Is there a complete gap above band 6 of a body-centred tetragonal lattice with space group I4₁22?

An atom in the infinite continuum has H = −∇² + V with

V = −0.6 (cos x cos z + cos x sin z + cos y cos z − cos y sin z) + 1.5 sin x sin y.

The coordinates are the phases bᵢ·r of the conventional cell's reciprocal basis, so ∇² = ∂x² + ∂y² + 0.75∂z², with energies in units of ħ²b₁²/2m. Reciprocal vectors G = (h, j, l) have integer entries with h + j + l even, and |G|² = h² + j² + 0.75l². Bound Δ = min E₇(k) − max E₆(k), over the whole Brillouin zone of the primitive cell.

Bounds are rounded outwards (lower ones down, upper ones up), and squared distances are rounded up. Percentages and bounds on Δ come from the printed numbers, unless marked “before rounding” or “by slope”.

Term by term V ≥ −(0.6×4 + 1.5×1) = −3.9, and subdividing the cell proves V ≥ v = −1.75.

Symmetry and time reversal leave 1/16 of the zone, a polyhedron with corners Γ = (0, 0, 0), (1/2, 1/2, 0), (1/2, 1/2, 1/2), (0, 0, 1), (7/8, 0, 0), (1/8, 0, 1), (7/8, 1/8, 0) and (1/8, 1/8, 1), where |k|² ≤ 25/32. Plane waves up to a cutoff give upper bounds. On the rest H(k) ≥ d(G) = (|G| − |k|max)² − 1.75. If every d exceeds 2.5, subtracting Σ V|G⟩⟨G|V/(d − 2.5) over them (Schur) gives a lower matrix, whose levels below 2.5 are lower bounds at every k. Where a coarse search puts the edges, the two matrices give:

G² up to | waves | least d | E₆ at (7/16, 0, 0) | E₇ at Γ
5 | 27 | (√5.75 − 0.884)² − 1.75 ≈ 0.5 | ≤ 1.802, no lower bound | ≤ 1.696, no lower bound
8 | 63 | (√9.75 − 0.884)² − 1.75 ≈ 3.3 | [1.674, 1.730] | [1.607, 1.620]
14 | 145 | (√15.75 − 0.884)² − 1.75 ≈ 7.8 | [1.722172, 1.722268] | [1.617968, 1.617997]

With 145 waves, the symmetry points and corners show that Δ ≤ 1.618 − 1.624 = −0.006:

k | levels for V = 0 | lower bands, roughly | E₆ | E₇
Γ | 0, 7/4 (×8) | −0.42, 0.80, 0.80, 1.13, 1.50 | [1.580, 1.581] | [1.617, 1.618]
(1/2, 0, 1/2) | 7/16 (×2), 23/16 (×4), 31/16 (×2) | −0.16, 0.07, 0.89, 1.19, 1.32 | [1.323, 1.324] | [1.689, 1.690]
(1/2, 1/2, 0) | 1/2 (×2), 5/4 (×4), 5/2 (×4) | −0.18, 0.24, 0.60, 1.02, 1.27 | [1.320, 1.321] | [2.034, 2.036]
(1/2, 1/2, 1/2) | 11/16 (×4), 35/16 (×4) | −0.03, −0.03, 0.78, 0.78, 1.62 | [1.624, 1.626] | [2.015, 2.017]
(0, 0, 1) | 3/4 (×2), 1 (×4), 11/4 (×8) | 0.10, 0.19, 0.19, 1.04, 1.04 | [1.485, 1.486] | [2.382, 2.384]
(7/8, 0, 0) | 0.77 (×3), 1.02 (×2), 1.27, 2.52 (×4) | 0.04, 0.21, 0.25, 1.04, 1.05 | [1.542, 1.544] | [2.262, 2.263]
(7/8, 1/8, 0) | 25/32 (×4), 41/32 (×2), 73/32 (×2) | 0.01, 0.20, 0.29, 1.00, 1.11 | [1.588, 1.589] | [2.113, 2.114]

In between, use that H(k) − |k|² is affine in k. Cut the domain into five cells and freeze the six lowest states of each centre. Their top Ritz value is at least E₆ and convex in k, so the corners prove E₆ ≤ 2.784:

corners | top Ritz value there
Γ, (0, 0, 1), (1/8, 0, 1), (1/8, 1/8, 1) | 2.773, 1.529, 1.576, 1.622
Γ, (1/2, 1/2, 0), (1/2, 1/2, 1/2), (7/8, 1/8, 0) | 1.994, 1.448, 2.109, 2.114
Γ, (1/2, 1/2, 1/2), (1/8, 0, 1), (1/8, 1/8, 1) | 2.784, 2.327, 2.197, 2.037
Γ, (1/2, 1/2, 1/2), (7/8, 0, 0), (1/8, 0, 1) | 1.930, 2.090, 2.476, 2.711
Γ, (1/2, 1/2, 1/2), (7/8, 0, 0), (7/8, 1/8, 0) | 2.069, 2.284, 2.294, 2.096

For E₇, cut the domain afresh, and in each cell add to the lower matrix a large multiple of the projector on the centre's six lowest states. That has rank six, so the least eigenvalue μ is still at most E₇. For any point c, μ − |k − c|² is concave in k, so its least value at the corners bounds the whole cell. With rounded entries this gives E₇ ≥ 0.634:

corners | μ there | c | squared distance to c | least difference
Γ, (0, 0, 1), (1/8, 0, 1), (1/8, 1/8, 1) | 0.893, 2.348, 2.237, 2.095 | Γ | 0, 0.750, 0.766, 0.782 | 0.893
Γ, (1/2, 1/2, 0), (1/2, 1/2, 1/2), (7/8, 1/8, 0) | 1.273, 1.947, 1.610, 1.357 | (0.39, 0.06, 0) | 0.156, 0.206, 0.394, 0.240 | 1.117
Γ, (1/2, 1/2, 1/2), (1/8, 0, 1), (1/8, 1/8, 1) | 1.054, 1.576, 1.665, 1.717 | (0.05, 0.04, 0.09) | 0.011, 0.541, 0.629, 0.634 | 1.035
Γ, (1/2, 1/2, 1/2), (7/8, 0, 0), (1/8, 0, 1) | 1.213, 1.716, 1.121, 0.844 | (0.42, 0, 0.61) | 0.456, 0.266, 0.487, 0.202 | 0.634
Γ, (1/2, 1/2, 1/2), (7/8, 0, 0), (7/8, 1/8, 0) | 1.213, 1.609, 1.512, 1.540 | (0.27, 0.01, 0.01) | 0.074, 0.474, 0.367, 0.380 | 1.135

Conversely, E₆ ≥ 1.8532 at about (0.527, 0.469, 0.385) and E₇ ≤ 1.5769 at about (0.164, 0.164, 0.138), both found by the bisection below, so Δ ≤ −0.2763. The slack is the distance to that, as a share of its size. Now bisect the worst cell repeatedly, each half keeping its parent's bound if that is better. Here the corner values and distances aren't rounded. For comparison, the last column uses only that √(E + 1.75) has slope at most 1 in k, with at least as many cells.

cells | max E₆ ≤ | min E₇ ≥ | Δ ≥ | slack | time | Δ ≥, by slope
5 + 5 | 2.784 | 0.640 | −2.144 | 676% | 0.2 s | −4.504
8 + 8 | 2.711 | 1.043 | −1.668 | 504% | 0.4 s | −4.009
40 + 40 | 2.134 | 1.446 | −0.688 | 149% | 2.2 s | −2.415
200 + 200 | 1.879 | 1.559 | −0.320 | 16% | 11 s | −1.288
800 + 800 | 1.8583 | 1.5767 | −0.2816 | 1.9% | 42 s | −0.727

So −0.2816 ≤ Δ ≤ −0.2763, and the bands overlap. Before rounding, the cutoff's uncertainty in the two levels behind the upper bound makes up 7.0% of this interval. Discarding the cells whose bounds rule them out puts the minimum within 0.005 of (0.164, 0.164, 0.138), up to symmetry. The symmetry points and corners alone overestimate Δ by at least 1.617 − 1.626 + 0.2763 = 0.2673.

The same proof at other depths gives:

V scaled by | max E₆ | min E₇ | Δ
0.5 | [2.097, 2.140] | [1.601, 1.624] | [−0.539, −0.473]
1 | [1.8532, 1.8583] | [1.5767, 1.5769] | [−0.2816, −0.2763]
1.5 | [1.508, 1.544] | [1.388, 1.427] | [−0.156, −0.081]
2 | [1.147, 1.187] | [1.164, 1.204] | [−0.023, 0.057]